Conditions for an energy difference from 2-RDM bounds: two C–O σ bonds and two lone pairs of dimethoxymethane with its C3–O4 bond stretched to 1.90 Å

Dimethoxymethane (C₃H₈O₂, SMILES COCOC, with its heavy atoms numbered from the left), with its C3–O4 bond stretched from 1.38 to 1.90 Å. Bond lengths in Å: O4–C5 1.41. We keep 8 electrons in 6 localized RHF/6-31G* orbitals, and freeze the other 34. Filled in the mean field: 1 = σ(O4–C5), 2 = sp(O4), 3 = p(O4), 4 = σ(C3–O4). Empty: 5 = σ*(C3–O4), 6 = σ*(O4–C5).

H = Σ h_pq E_pq + ½ Σ (pq|rs)(E_pq E_rs − δ_qr E_ps), where E_pq = a_p†a_q + b_p†b_q, and a and b annihilate up and down electrons. Our bounds are for this finite model, defined by these rounded integrals, with h_pq = h_qp, (pq|rs) = (qp|rs) = (rs|pq) and all others zero. Repulsion integrals under 15 were replaced by their mean field. All energies are in millihartree.
h11 = −5052, h22 = −5227, h33 = −4860, h44 = −4327, h55 = −3311, h66 = −3544, h12 = −348, h14 = −231, h15 = −19, h16 = −955, h24 = −252, h25 = 45, h26 = −20, h34 = 1, h45 = 1111, h46 = 5, h56 = −53
(11|11) = 826, (11|22) = 568, (11|33) = 638, (11|44) = 511, (11|55) = 418, (11|66) = 690, (22|22) = 888, (22|33) = 719, (22|44) = 554, (22|55) = 468, (22|66) = 513, (33|33) = 759, (33|44) = 562, (33|55) = 464, (33|66) = 545, (44|44) = 625, (44|55) = 548, (44|66) = 441, (55|55) = 570, (55|66) = 368, (66|66) = 655
(12|12) = 26, (13|13) = 58, (14|14) = 35, (15|15) = 21, (16|16) = 177, (23|23) = 110, (24|24) = 52, (25|25) = 42, (26|26) = 38, (34|34) = 34, (35|35) = 18, (36|36) = 25, (45|45) = 177, (46|46) = 18
(11|12) = 41, (11|14) = 24, (11|16) = 102, (11|25) = 19, (11|26) = 56, (11|45) = −168, (11|46) = 23, (22|15) = 32, (22|16) = 169, (22|26) = −45, (22|45) = −199, (22|46) = −29, (22|56) = 45, (33|12) = 36, (33|14) = 23, (33|16) = 171, (33|24) = 19, (33|45) = −189, (33|56) = 21, (44|14) = 38, (44|15) = −21, (44|16) = 122, (44|24) = 51, (44|25) = −41, (44|45) = −89, (55|14) = 17, (55|15) = −17, (55|16) = 98, (55|24) = 30, (55|25) = −34, (66|12) = 20, (66|15) = 15, (66|16) = 30, (66|26) = 45, (66|45) = −138, (66|46) = 18
(12|16) = 26, (12|24) = −18, (12|25) = 19, (12|26) = 24, (13|23) = 46, (13|34) = 16, (13|36) = 30, (14|15) = −24, (14|16) = 16, (14|24) = 15, (14|25) = −15, (14|45) = −15, (14|46) = 17, (14|56) = −16, (15|24) = −15, (15|25) = 15, (15|56) = 15, (16|45) = −71, (23|34) = 25, (23|36) = 21, (24|25) = −45, (24|26) = −22, (25|26) = 21, (34|35) = −22

Let Δ be the energy of the lowest doublet with 9 electrons less that of the lowest singlet with 8, which is the energy of attaching an electron within these orbitals. The difference of two lower bounds only estimates Δ. A rigorous window takes each lower bound against the other state's upper bound, so its width is the sum of the two gaps. Which conditions narrow it? The variational 2-RDM (two-electron reduced density matrix) lower bound, or bootstrap, is a semidefinite program. Its unknowns are the one- and two-body moments (expectation values), and it minimizes ⟨H⟩ under conditions that the true state meets. The moments that it finds, the minimizer, need not be those of any state. They can be taken real, and averaged over spin rotations. For an open shell, averaging over rotations makes the program smaller but the bound weaker. We start with the sum rules ⟨N⟩ = 8, ⟨E_pq N⟩ = 8⟨E_pq⟩ and ⟨S²⟩ = 0 for the singlet, or ⟨N⟩ = 9, ⟨E_pq N⟩ = 9⟨E_pq⟩ and ⟨S²⟩ = ¾ for the doublet, and with ⟨O†O⟩ ≥ 0 for every O that removes two electrons (the P condition), adds two (Q) or moves one (G). At each step we try further conditions, going on to larger ones, up to a limit, if none gains much. We shortlist them by their results, and from that list keep for both states the cheapest that narrows the window at least half as much as the best. Where a cost differs between the states we give the larger.

For orbital 1, say, α1 = a1†a1, β1 = b1†b1, α1′ = 1 − α1, n1 = E11, m1 = 2 − n1, S1 is its spin, and z1 and s1 project on zero and single occupation. Numbers are computed in floating point unless they are called proved. Proved bounds are rounded outwards. Unproved energies and gains can be off by 1 in their last digit, as we round them so that they add up. Working uses the printed numbers, an expectation value given without working uses the unrounded moments, and a 0 may be a small number rounded.

The upper bounds come from trial states. Their main configurations are given as the number of electrons in each orbital, with their weights rounded down.
With 8 electrons, the lowest singlet eigenvector is at −22316.721, with 222200 94.7%, 222020 3.3%, 022202 0.70%, 122111 0.37%, 212120 0.18%, 222110 0.18%.
With 9 electrons, the lowest doublet eigenvector is at −22082.095, with 222210 93.1%, 222201 3.1%, 122211 1.5%, 022212 0.70%, 122121 0.39%, 222120 0.22%.
They put Δ at 234.626.

Step 1. P, Q and G leave gaps of 1.726 and 1.092. So the difference of the two lower bounds has an error of +0.634, and the window on Δ has width 2.818.

We look at the singlet. We show a few of the moments, rounded, in units of 10⁻⁵. We mostly pick ones that differ a lot from the trial state's, or that a test below depends on.
moment | meaning | trial state | minimizer
m1n5 | holes in σ(O4–C5) times electrons in σ*(C3–O4) | 593 | 950
m1n6 | holes in σ(O4–C5) times electrons in σ*(O4–C5) | 3452 | 3774
n5n6 | electrons in σ*(C3–O4) times electrons in σ*(O4–C5) | 593 | 1113
S4·S6 | spin correlation of σ(C3–O4) and σ*(O4–C5) | 20 | 73
E54 | an electron from σ(C3–O4) to σ*(C3–O4) | 4572 | 4674
E41² | a pair from σ(O4–C5) to σ(C3–O4) | 405 | 948
E61E54 | electrons from σ(O4–C5) to σ*(O4–C5) and from σ(C3–O4) to σ*(C3–O4) | 12038 | 13199
Against the trial state, the minimizer changes the terms of H that move no electrons by +3.14. Among the others, it saves most on moving two electrons from σ(O4–C5) and σ(C3–O4) to σ*(C3–O4) and σ*(O4–C5) (−1.65), then an electron from σ(C3–O4) to σ*(C3–O4) (−0.63), then a pair from σ(O4–C5) to σ*(O4–C5) (−0.60).

To find the numbered tests, we scan thousands of simple inequalities at the minimizer, and pick a few that it breaks, favouring short ones with a large estimated gain.

Erdahl's T1 condition is ⟨O†O + OO†⟩ ≥ 0 for any sum O of products of three annihilators. The three-body terms cancel.
(1) This tests the amplitude for moving a pair from σ(O4–C5) to σ(C3–O4) with the T1 operators u = a1b1a6, v = a2b2a6 and w = a4b4a6, writing (u,v) for ⟨u†v + vu†⟩.
(u,u) = ⟨α1β1α6 + α1′β1′α6′⟩ = ⟨α6 + α1′β1′ − α1′α6 − β1′α6⟩ = 1138 + 795 − 1040 − 847 = 46
(v,v) = ⟨α2β2α6 + α2′β2′α6′⟩ = ⟨α6 + α2′β2′ − α2′α6 − β2′α6⟩ = 1138 + 126 − 105 − 99 = 1060
(w,w) = ⟨α4β4α6 + α4′β4′α6′⟩ = ⟨α6 + α4′β4′ − α4′α6 − β4′α6⟩ = 1138 + 3566 − 216 − 264 = 4224
(u,v) = ⟨a2†b2†b1a1⟩ = 215
(u,w) = ⟨a4†b4†b1a1⟩ = 474
(v,w) = ⟨a4†b4†b2a2⟩ = 469
For O = 12u − 2v − w, (O,O) = 144(46) + 4(1060) + 4224 − 48(215) − 24(474) + 4(469) = −4732, which is impossible. The trial state gives 9911. Mixing in 4732/14643 ≈ 32% of the trial state would repair it, so alone it can close at most that much of the gap.

T2 is like T1, but for products of a creator followed by two annihilators.
(2) This tests the amplitude for moving a pair from σ*(C3–O4) to σ*(O4–C5) with the T2 operators u = b5†a1a6, v = b5†a2a6 and w = b6†a1a5.
(u,u) = ⟨α1β5′α6 + α1′β5α6′⟩ = ⟨α6 + α1′β5 − α1′α6 − β5α6⟩ = 1138 + 233 − 1040 − 299 = 32
(v,v) = ⟨α2β5′α6 + α2′β5α6′⟩ = ⟨α6 + α2′β5 − α2′α6 − β5α6⟩ = 1138 + 191 − 105 − 299 = 925
(w,w) = ⟨α1α5β6′ + α1′α5′β6⟩ = ⟨α5 − α1′α5 + α1′β6 − α5β6⟩ = 4211 − 242 + 847 − 299 = 4517
(u,v) = ⟨−a2†a1β5 + a2†a1α6⟩ = −(−14) + 201 = 215
(u,w) = ⟨−a6†b6†b5a5⟩ = −634
(v,w) = 0
For O = 9u − 2v + w, (O,O) = 81(32) + 4(925) + 4517 − 36(215) + 18(−634) − 4(0) = −8343, which is impossible. The trial state gives 4077. So alone it can close at most 8343/12420 ≈ 67% of the gap.

We look at the doublet. The unit is now 10⁻⁴.
moment | meaning | trial state | minimizer
m1n6 | holes in σ(O4–C5) times electrons in σ*(O4–C5) | 494 | 518
S1·S5 | spin correlation of σ(O4–C5) and σ*(C3–O4) | 22 | 37
S5·S6 | spin correlation of σ*(C3–O4) and σ*(O4–C5) | −27 | −49
E65n6 | an electron from σ*(C3–O4) to σ*(O4–C5), times electrons in σ*(O4–C5) | 6 | 24
E51E64 | electrons from σ(O4–C5) to σ*(C3–O4) and from σ(C3–O4) to σ*(O4–C5) | −418 | −480
Against the trial state, the minimizer changes the terms of H that move no electrons by +1.96. Among the others, it saves most on moving two electrons from σ(O4–C5) and σ(C3–O4) to σ*(C3–O4) and σ*(O4–C5) (−0.69), then an electron from σ(O4–C5) to σ*(O4–C5) (−0.50), then an electron from σ*(C3–O4) to σ*(O4–C5) (−0.42).

(3) This tests the amplitude for moving an electron from σ*(C3–O4) to σ*(O4–C5) with the T1 operators u = a1a6b6, v = a1b5a6 and w = a2a6b6.
(u,u) = ⟨α1α6β6 + α1′α6′β6′⟩ = ⟨α1′ − α1′α6 − α1′β6 + α6β6⟩ = 180 − 177 − 82 + 89 = 10
(v,v) = ⟨α1β5α6 + α1′β5′α6′⟩ = ⟨α1′ − α1′β5 − α1′α6 + β5α6⟩ = 180 − 115 − 177 + 144 = 32
(w,w) = ⟨α2α6β6 + α2′α6′β6′⟩ = ⟨α2′ − α2′α6 − α2′β6 + α6β6⟩ = 26 − 17 − 12 + 89 = 86
(u,v) = ⟨b6†b5α1′ − b6†b5α6⟩ = −6 − 12 = −18
(u,w) = ⟨−a2†a1 + a2†a1α6 + a2†a1β6⟩ = −37 + 41 + 19 = 23
(v,w) = ⟨−a2†b6†b5a1⟩ = −7
For O = 5u + 2v − w, (O,O) = 25(10) + 4(32) + 86 + 20(−18) − 10(23) − 4(−7) = −98, which is impossible. The trial state gives 268.

T2′ extends T2 by letting each of its two squares add its own single annihilators, on any of the same orbitals, to O. Braces limit O to some orbitals. Three sets in braces give the orbitals for each of O's three factors. Doublet or quartet limits O to that spin. We can ask that a few orbitals have a positive reduced density matrix, with only the electron numbers and spins that the other orbitals can complete. Its higher moments are new unknowns, shared with any other condition on those orbitals.
A condition's cost is its number of Lagrange multipliers: one for an equation or inequality, and r(r + 1)/2 for each spin block with r rows, which makes 2034 for P, Q and G. Its gain is the rise in the bound when we add it and solve again.
To search for good orbitals for a type of condition, we estimate the gains of many choices for one state, solve with up to three of the most promising, and list the best for that state. Other candidates may just take the orbitals of a numbered test. In all we solve with 19 conditions, and list 13.
condition | cost | singlet's gain | doublet's gain | error | width
(1) alone | 1 | 0.021 | 0.000 | +0.613 | 2.797
(2) alone | 1 | 0.138 | 0.000 | +0.496 | 2.680
(1) with any coefficients | 6 | 0.021 | 0.000 | +0.613 | 2.797
(2) with any coefficients | 6 | 0.139 | 0.000 | +0.495 | 2.679
density matrix of {3,5} | 15 | 0.005 | 0.001 | +0.630 | 2.812
T1 on {6}{1,2}{5,6} | 24 | 0.000 | 0.055 | +0.689 | 2.763
quartet T2 on {1,6}†{1,5,6}{4,5,6} | 78 | 0.237 | 0.000 | +0.397 | 2.581
T1 on {1,6}{1,6}{2,4,5,6} | 111 | 0.090 | 0.103 | +0.647 | 2.625
T1 on {1,6}{1,4,5}{4,5,6} | 181 | 0.152 | 0.059 | +0.541 | 2.607
T1 on {1,4,5,6} | 220 | 0.173 | 0.060 | +0.521 | 2.585
T1 on {1,2,5,6} | 220 | 0.108 | 0.110 | +0.636 | 2.600
quartet T2 on {1,2,6}†{1,6}{2,4,5,6} | 231 | 0.514 | 0.041 | +0.161 | 2.263
T2′ on {1,5,6} | 606 | 0.121 | 0.075 | +0.588 | 2.622
We keep quartet T2 on {1,2,6}†{1,6}{2,4,5,6}, and the gaps become 1.212 and 1.051.

Step 2. The singlet has the larger gap. The unit is now 10⁻⁵.
moment | meaning | trial state | minimizer
z3 | p(O4) empty | 35 | 47
n5n6 | electrons in σ*(C3–O4) times electrons in σ*(O4–C5) | 593 | 916
S1·S4 | spin correlation of σ(O4–C5) and σ(C3–O4) | −34 | −87
S3·S5 | spin correlation of p(O4) and σ*(C3–O4) | 0 | −16
E61E54 | electrons from σ(O4–C5) to σ*(O4–C5) and from σ(C3–O4) to σ*(C3–O4) | 12038 | 12958

The negative eigenvalues of the whole T1 matrix, over spin orbitals, add up to −890 in those units, with most weight on products of the orbitals 455 (18%), 456 (16%), 145 (10%) and 146 (9%). Those of T2 add up to −6964, led by 5†16 (7%), 1†45 (6%), 4†45 (6%) and 5†45 (5%).

(4) X = β3′ + α5 − α3′ takes integer values, so X(X − 1) ≥ 0.
⟨½X(X − 1)⟩ = ⟨α3′ − α3′β3′ − α3′α5 + β3′α5⟩ = 50 − 47 − 41 + 31 = −7, which is impossible. The trial state gives 0.

(5) W = 2 S3·S5 + S3·S6 vanishes unless p(O4) has an unpaired electron. If only orbital 5 has one too, W ≥ −3/2, and if only 6 has, W ≥ −¾. If both have, W is ¾ in the quartet and −¾ ± ½√3 in the doublets. So, rounding down, W ≥ −(13/8) s3.
⟨(13/8) s3 + 2 S3·S5 + S3·S6⟩ = (13/8)(6) + 2(−16) + (−2) = −24.25, which is impossible. The trial state gives 0.

We solve with 32 conditions, and list 11. From a long list like this one we also drop some at random, but never the best of all for that state.
condition | cost | singlet's gain | doublet's gain | error | width
density matrix of {3,5} | 15 | 0.006 | 0.001 | +0.156 | 2.256
(4) for every choice of orbitals | 30 | 0.006 | 0.000 | +0.155 | 2.257
doublet T1 on {6}{1,4,5}{1,4,5,6} | 78 | 0.003 | 0.022 | +0.180 | 2.238
density matrix of {3,5,6} | 91 | 0.024 | 0.034 | +0.171 | 2.205
(5) for every choice of orbitals | 120 | 0.009 | 0.000 | +0.152 | 2.254
quartet T2 on {1,2,4}†{2,5,6}{4,5,6} | 171 | 0.058 | 0.000 | +0.103 | 2.205
T1 on {1,2,5,6} | 220 | 0.001 | 0.094 | +0.254 | 2.168
density matrices of {1,4,5}, {1,5,6} and {3,4,5} | 273 | 0.148 | 0.533 | +0.546 | 1.582
density matrix of {1,4,5,6} | 507 | 0.630 | 0.762 | +0.293 | 0.871
T1 on {1,2,4,5,6} | 875 | 0.312 | 0.289 | +0.138 | 1.662
T2′ on {1,4,5,6}†{5,6}{1,4,5} | 1588 | 0.215 | 0.312 | +0.258 | 1.736
We keep the density matrix of {1,4,5,6}, and the gaps become 0.582 and 0.289. The window is narrower, but the two errors cancel less well than before.

Step 3. The singlet has the larger gap.
moment | meaning | trial state | minimizer
z3 | p(O4) empty | 35 | 46
n5n6 | electrons in σ*(C3–O4) times electrons in σ*(O4–C5) | 593 | 856
S2·S3 | spin correlation of sp(O4) and p(O4) | 0 | 7
S3·S5 | spin correlation of p(O4) and σ*(C3–O4) | 0 | −19
E61E54 | electrons from σ(O4–C5) to σ*(O4–C5) and from σ(C3–O4) to σ*(C3–O4) | 12038 | 12418

(6) The spin of sp(O4) can couple to p(O4) only while that holds one electron, and S2·S3 is −¾ in a singlet and ¼ in a triplet. So S2·S3 ≤ ¼ s3.
⟨¼ s3 − S2·S3⟩ = ¼(10) − 7 = −4.5, which is impossible. The trial state gives 0.

(7) The spin of p(O4) can't pair fully with σ(C3–O4) and σ*(C3–O4) at once. They have spin j ≤ 1, and its product with a spin ½ is at least −(j + 1)/2. So S3·(S4 + S5) ≥ −s3.
⟨s3 + S3·S4 + S3·S5⟩ = 10 + 0 + (−19) = −9, which is impossible. The trial state gives 0.

We solve with 11 conditions, and list 9.
condition | cost | singlet's gain | doublet's gain | error | width
(7) alone | 1 | 0.010 | 0.000 | +0.283 | 0.861
(6) alone | 1 | 0.009 | 0.000 | +0.284 | 0.862
density matrix of {2,3} | 15 | 0.009 | 0.007 | +0.291 | 0.855
(7) for every choice of orbitals | 60 | 0.013 | 0.000 | +0.280 | 0.858
density matrix of {1,2,4,5} | 507 | 0.386 | 0.122 | +0.029 | 0.363
doublet T1 on {1,2,4,5,6} | 820 | 0.108 | 0.000 | +0.185 | 0.763
quartet T2 on {1,2,4,5,6} | 1275 | 0.348 | 0.090 | +0.035 | 0.433
T2 on {1,2,4,5}†{5,6}{1,2,4} | 1476 | 0.084 | 0.000 | +0.209 | 0.787
T1 on {1,3,5,6}{1,3,5,6}{2,3,4,5,6} | 1514 | 0.007 | 0.002 | +0.288 | 0.862
We keep the density matrix of {1,2,4,5}, and the gaps become 0.196 and 0.167.

Step 4. The singlet has the larger gap.
moment | meaning | trial state | minimizer
z3 | p(O4) empty | 35 | 41
n5n6 | electrons in σ*(C3–O4) times electrons in σ*(O4–C5) | 593 | 675
S3·S6 | spin correlation of p(O4) and σ*(O4–C5) | 0 | 5
S5·S6 | spin correlation of σ*(C3–O4) and σ*(O4–C5) | −45 | −60
E61E54 | electrons from σ(O4–C5) to σ*(O4–C5) and from σ(C3–O4) to σ*(C3–O4) | 12038 | 12178

(8) The spin of σ*(O4–C5) can couple to p(O4) only while that holds one electron. So S3·S6 ≤ ¼ s3.
⟨¼ s3 − S3·S6⟩ = ¼(2) − 5 = −4.5, which is impossible. The trial state gives 0.

(9) The spin of p(O4) can't pair fully with σ(O4–C5), σ(C3–O4) and σ*(C3–O4) at once. They have spin j ≤ 3/2. So S3·(S1 + S4 + S5) ≥ −(5/4) s3.
⟨(5/4) s3 + S1·S3 + S3·S4 + S3·S5⟩ = (5/4)(2) + (−1) + (−2) + (−4) = −4.5, which is impossible. The trial state gives 0.

We solve with 13 conditions, and list 7.
condition | cost | singlet's gain | doublet's gain | error | width
(9) alone | 1 | 0.006 | 0.000 | +0.023 | 0.357
(8) alone | 1 | 0.007 | 0.000 | +0.022 | 0.356
T2 on {3}†{3}{1,2,6} | 27 | 0.009 | 0.003 | +0.023 | 0.351
quartet T2 on {3}†{1,3,4,5,6}{2,3,4,5,6} | 120 | 0.013 | 0.001 | +0.017 | 0.349
T1 on {1,2,3,4} | 220 | 0.000 | 0.000 | +0.029 | 0.363
density matrix of {1,3,4,5} | 507 | 0.023 | 0.036 | +0.042 | 0.304
density matrix of {1,2,5,6} | 507 | 0.139 | 0.077 | −0.033 | 0.147
We keep the density matrix of {1,2,5,6}, and the gaps become 0.057 and 0.090.

For comparison, P, Q and G would leave 0.855 and 0.616 with all of T1 at a cost of 2695, or 0.041 and 0.009 with all of T2′ at a cost of 30201.

For the member of the multiplet with Sz = S, which S₊ annihilates, instead of the average over rotations, P, Q and G alone would cost 5772 and leave an energy gap of 0.172 for the doublet.

For the conditions that we kept, the Lagrange multipliers write H as a constant plus terms with nonnegative expectation values (a sum-of-squares certificate, too long to print). Rounding them and the trial states, checking in exact arithmetic and rounding the result outwards proves −22316.779 ≤ E(singlet) ≤ −22316.721 and −22082.185 ≤ E(doublet) ≤ −22082.094.
So 234.536 ≤ Δ ≤ 234.685.